Effective mass along ∇x from the ground state's density, in a hexagonal lattice with plane group p6mm

In the infinite continuum, H = −∇² + (∇²√ρ)/√ρ has ground state √ρ, where

ρ = 1 − 0.1 C₁ − 0.1 C₂ + 0.08 C₃ − 0.1 C₄
C₁ = cos x + cos y + cos(x − y)
C₂ = cos(2x − y) + cos(x − 2y) + cos(x + y)
C₃ = cos 2x + cos 2y + cos(2x − 2y)
C₄ = cos 3x + cos 3y + cos(3x − 3y)

The coordinates are the phases of the reciprocal basis vectors, in which ∇² = ∂x² + ∂x∂y + ∂y². For small k along ∇x the lowest band is φ|k|². Bound φ = m/m*, which is also a mean-field condensate's superfluid fraction at this density.

Bounds are rounded outwards (lower ones down, upper ones up). Percentages come from the printed numbers.

For periodic u, the state √ρ exp(iκ(x + u)) has energy κ²J, where J = ⟨ρ|∇(x + u)|²⟩ is a mean over the cell. The best u is exact to order κ², so φ = min J. Subdividing the cell proves 0.33 ≤ ρ ≤ 1.55, so φ ≥ 0.33. By Cauchy–Schwarz, any conserved current also gives a lower bound. A uniform one gives φ ≥ 1/⟨1/ρ⟩ ≥ 0.93. At fixed x, ρ averages to 1 − 0.1 cos x + 0.08 cos 2x − 0.1 cos 3x, so the best u(x) gives the harmonic mean of that, φ ≤ 0.989.

Any u has a residual r = ∇·ρ∇(x + u), and correcting it would lower J by exactly ⟨r (−∇·ρ∇)⁻¹ r⟩. Replacing ρ there by its extremes puts the minimum between J − R/0.33 and J − R/1.55, where R = ⟨r (−∇²)⁻¹ r⟩. These 21 waves are needed, with −∇²f = tf:

wave | t | mean square
f₁ = sin x | 1 | 1/2
f₂ = sin y + sin(x − y) | 1 | 1
f₃ = sin(2x − y) + sin(x + y) | 3 | 1
f₄ = sin 2x | 4 | 1/2
f₅ = sin 2y + sin(2x − 2y) | 4 | 1
f₆ = sin 3x | 9 | 1/2
f₇ = sin 3y + sin(3x − 3y) | 9 | 1
f₈ = sin(3x − y) + sin(2x + y) | 7 | 1
f₉ = sin(3x − 2y) + sin(x + 2y) | 7 | 1
f₁₀ = sin(2x − 3y) − sin(x − 3y) | 7 | 1
f₁₁ = sin(4x − 2y) + sin(2x + 2y) | 12 | 1
f₁₂ = sin(4x − y) + sin(3x + y) | 13 | 1
f₁₃ = sin(4x − 3y) + sin(x + 3y) | 13 | 1
f₁₄ = sin 4x | 16 | 1/2
f₁₅ = sin(5x − 2y) + sin(3x + 2y) | 19 | 1
f₁₆ = sin(5x − 3y) + sin(2x + 3y) | 19 | 1
f₁₇ = sin(5x − y) + sin(4x + y) | 21 | 1
f₁₈ = sin(5x − 4y) + sin(x + 4y) | 21 | 1
f₁₉ = sin 5x | 25 | 1/2
f₂₀ = sin(6x − 3y) + sin(3x + 3y) | 27 | 1
f₂₁ = sin 6x | 36 | 1/2

∇x·∇C₁ = −f₁ − 0.5 f₂, ∇x·∇C₂ = −1.5 f₃, ∇x·∇C₃ = −2 f₄ − f₅ and ∇x·∇C₄ = −3 f₆ − 1.5 f₇. So u = 0 has r = 0.1 f₁ + 0.05 f₂ + 0.15 f₃ − 0.16 f₄ − 0.08 f₅ + 0.3 f₆ + 0.15 f₇ and R = 0.1²×(1/2)/1 + 0.05²×1/1 + 0.15²×1/3 + 0.16²×(1/2)/4 + 0.08²×1/4 + 0.3²×(1/2)/9 + 0.15²×1/9 ≈ 0.02730, giving 0.917 ≤ φ ≤ 0.983, which gains nothing from below. Next vary u in f₁, f₃, f₄ and f₆.

−∇·(C₁∇f₁) = (1/4) f₂ + (3/4) f₃ + f₄
−∇·(C₂∇f₁) = (1/4) f₂ + (1/2) f₅ + (5/4) f₈
−∇·(C₃∇f₁) = (1/2) f₁ + (3/2) f₆ + f₉
−∇·(C₄∇f₁) = f₄ + (1/4) f₁₀ + (5/4) f₁₃ + 2 f₁₄
−∇·(C₁∇f₃) = (3/2) f₁ + (3/4) f₂ + 3 f₄ + (3/2) f₅ + (9/4) f₈ + (9/4) f₉
−∇·(C₂∇f₃) = (3/4) f₃ + (9/2) f₆ + (9/4) f₇ + 3 f₁₁
−∇·(C₃∇f₃) = (3/2) f₈ + (3/2) f₁₀ + 3 f₁₂ + 3 f₁₃
−∇·(C₄∇f₃) = (3/4) f₃ + (3/2) f₁₁ + (15/4) f₁₇ + (15/4) f₁₈
−∇·(C₁∇f₄) = f₁ + (3/2) f₃ + 3 f₆ + (5/2) f₈
−∇·(C₂∇f₄) = (1/2) f₂ + 2 f₉ + (7/2) f₁₂
−∇·(C₃∇f₄) = f₅ + 3 f₁₁ + 4 f₁₄
−∇·(C₄∇f₄) = f₁ + (1/2) f₁₀ + (7/2) f₁₆ + 5 f₁₉
−∇·(C₁∇f₆) = 3 f₄ + (15/4) f₈ + (21/4) f₁₂ + 6 f₁₄
−∇·(C₂∇f₆) = (9/4) f₃ + (9/2) f₁₁ + (27/4) f₁₇
−∇·(C₃∇f₆) = (3/2) f₁ + 3 f₉ + 6 f₁₅ + (15/2) f₁₉
−∇·(C₄∇f₆) = (9/4) f₇ + (27/4) f₂₀ + 9 f₂₁

With coefficients c₁, c₃, c₄ and c₆, J = 1 − 0.1 c₁ − 0.3 c₃ + 0.16 c₄ − 0.3 c₆ + 0.52 c₁² − 0.15 c₁c₃ − 0.2 c₁c₄ + 0.12 c₁c₆ + 2.85 c₃² − 0.3 c₃c₄ − 0.45 c₃c₆ + 2 c₄² − 0.3 c₄c₆ + 4.5 c₆². Near its minimum, u = 0.095 f₁ + 0.056 f₃ − 0.028 f₄ + 0.034 f₆ has J ≈ 0.9794 and
r = −0.00008 f₁ + 0.05755 f₂ + 0.000975 f₃ − 0.002 f₄ − 0.06461 f₅ − 0.0006 f₆ + 0.17025 f₇ + 0.023505 f₈ − 0.00876 f₉ − 0.005745 f₁₀ + 0.04722 f₁₁ − 0.00539 f₁₂ − 0.001565 f₁₃ + 0.04836 f₁₄ − 0.01632 f₁₅ − 0.0098 f₁₆ + 0.04395 f₁₇ + 0.021 f₁₈ − 0.0344 f₁₉ + 0.02295 f₂₀ + 0.0306 f₂₁.
Then R ≈ 0.00812 (its largest parts being 41% from f₂, 40% from f₇ and 13% from f₅), so 0.954 ≤ φ ≤ 0.975. The best u has the symmetry of ∇x·∇ρ, and all such waves up to a cutoff give:

symmetrized waves in u | J ≤ | φ ≥ | φ ≤ | width/(1 − φ) | time
10 with t ≤ 9 | 0.9728 | 0.9705 | 0.9723 | 6.4% | 1 ms
22 with t ≤ 21 | 0.97201 | 0.97159 | 0.97192 | 1.2% | 0.8 ms
51 with t ≤ 52 | 0.971847 | 0.971826 | 0.971842 | 0.057% | 1 ms
115 with t ≤ 124 | 0.97183765 | 0.97183752 | 0.97183762 | 0.00036% | 2 ms

So 1.02897848 ≤ m*/m ≤ 1.02897859. Second order in ρ − 1 gives 1 − 0.02730, which is provably too high, by about 3.1% of 1 − φ.

Changing the modulation gives:

ρ | second order | certified φ
1 − 0.05 C₁ − 0.05 C₂ + 0.04 C₃ − 0.05 C₄ | 0.9932 | [0.9931, 0.9932]
1 + 0.05 C₁ + 0.05 C₂ − 0.04 C₃ + 0.05 C₄ | 0.9932 | [0.9929, 0.9930]
1 − 0.1 C₂ + 0.08 C₃ − 0.1 C₄ | 0.9802 | [0.9770, 0.9771]
1 − 0.1 C₁ + 0.08 C₃ − 0.1 C₄ | 0.9802 | [0.9819, 0.9820]
1 − 0.1 C₁ − 0.1 C₂ − 0.1 C₄ | 0.9775 | [0.9705, 0.9706]
1 − 0.1 C₁ − 0.1 C₂ + 0.08 C₃ | 0.9802 | [0.9803, 0.9804]